12 repelling beads joined by 11 springs into a tree

Classical beads a to l move in three dimensions. Each of the springs ab, bc, bi, bj, bk, bl, cd, ch, de, df, dg has the energy r²/2, and each of the 66 pairs of beads adds 1/r, r being their distance. Springs can cross. Enclose the lowest energy E₀.

Bounds are rounded outwards (lower ones down, upper ones up), the best c down, and energies in other dimensions up. Unless stated otherwise, gaps come from the printed bounds.

For any w > 0, 1/r ≥ m(w) − wr²/2 with m = (3/2)w^(1/3), and equality at w = 1/r³. Giving each pair a weight w leaves Σ m(w) plus a quadratic form in the positions, with the matrix Ω = L − L(w), where L is the springs' graph Laplacian and L(w) that of the weights. So Ω ⪰ 0 proves E₀ ≥ Σ m(w).

Equal weights. The degrees are 1, 6, 3, 4, 1, 1, 1, 1, 1, 1, 1, 1, and det(λ − L) = λ(λ − 1)⁶(λ⁵ − 16λ⁴ + 85λ³ − 168λ² + 95λ − 12). Its lowest nonzero root, 0.1768, must cover the eigenvalue 12w of L(w), so w = 0.01473 (rounded down) and E₀ ≥ 24.26.

Paths. There are 11, 24, 16, 15 pairs at graph distances D = 1, 2, 3, 4. Try w = c/D³. By Cauchy–Schwarz a pair's r² is at most D times the sum of r² along a shortest path, so it loads each spring there by c/D², shared equally among such paths. The loads, divided by c, are
bc: 1 + 7/4 + 13/9 + 15/16 = 5.1319
cd: 1 + 5/4 + 11/9 + 15/16 = 4.4097
ab bi bj bk bl: 1 + 5/4 + 2/9 + 3/16 = 2.6597
ch: 1 + 2/4 + 8/9 = 2.3889
de df dg: 1 + 3/4 + 2/9 + 5/16 = 2.2847
Loads up to 1 keep Ω ⪰ 0, so c ≈ 0.1949. The unrounded c gives m ≈ 0.8696, 0.4348, 0.2899, 0.2174 and E₀ ≥ 27.90. Testing Ω directly allows c = 0.2977, for 32.13.

Free weights. E is convex in the Gram matrix of the beads, so its minimum in 11 dimensions is easy to find, and its unrounded distances give the best w, here rounded down.
pairs | D | r | w | m | r in 3D
ab bi bj bk bl | 1 | 1.409 | 0.357 | 1.0641 | 1.39–1.48
bc | 1 | 2.110 | 0.106 | 0.7099 | 2.15
cd | 1 | 1.908 | 0.144 | 0.7862 | 1.92
ch | 1 | 1.235 | 0.53 | 1.2139 | 1.22
de df dg | 1 | 1.310 | 0.444 | 1.1443 | 1.30–1.31
ac ci cj ck cl | 2 | 2.918 | 0.0402 | 0.5138 | 2.73–3.63
ai aj ak al ij ik il jk jl kl | 2 | 2.088 | 0.109 | 0.7165 | 1.85–2.75
bd | 2 | 3.924 | 0.0165 | 0.3819 | 3.99
bh | 2 | 2.776 | 0.0467 | 0.5402 | 2.80
ce cf cg | 2 | 2.846 | 0.0433 | 0.5267 | 2.87–2.88
dh | 2 | 2.371 | 0.075 | 0.6326 | 2.34
ef eg fg | 2 | 1.896 | 0.146 | 0.7898 | 1.87–1.91
ad di dj dk dl | 3 | 4.600 | 0.0102 | 0.3253 | 4.25–5.44
ah hi hj hk hl | 3 | 3.488 | 0.0235 | 0.4296 | 2.99–4.21
be bf bg | 3 | 4.757 | 0.00928 | 0.3152 | 4.65–4.92
eh fh gh | 3 | 3.198 | 0.0305 | 0.4687 | 2.96–3.58
ae af ag ei ej ek el fi fj fk fl gi gj gk gl | 4 | 5.389 | 0.00638 | 0.2782 | 4.63–6.36
Ω has the diagonal 0.114, 4.018, 1.889, 2.382, 0.149, 0.149, 0.149, 0.139, 0.114, 0.114, 0.114, 0.114, and exact elimination finds only the positive pivots 0.114, 0.390, 0.733, 1.63, 0.002, 0.002, 0.0008, 0.0009, 0.004, 0.003, 0.002. So E₀ ≥ 37.00. Weights of 14 digits (0.02 s) give 37.04, and with the best of 150 descents in 3D,
37.04 ≤ E₀ ≤ 37.36.

Relative to the upper bound, the gap is 35% with equal weights, 25% with paths, 14% with the best c and 0.86% with free weights. The relaxed optimum spans 8 dimensions (numerically), with Σx² = 57.7, 2.93, 2.18, 2.18, 2.18, 2.18, 1.80, 1.80 along its principal axes. The trial has Σx² = 60.8, 8.04, 5.65. Of the gap, from unrounded values, 0.1% is the quadratic form Ω, and the tangents lose 99.9%, led by the rows of ai (56.3%), ah (11.7%) and ae (11.5%). The best energies found in 1D (45.45) and in 2D (38.36) obey the same bound.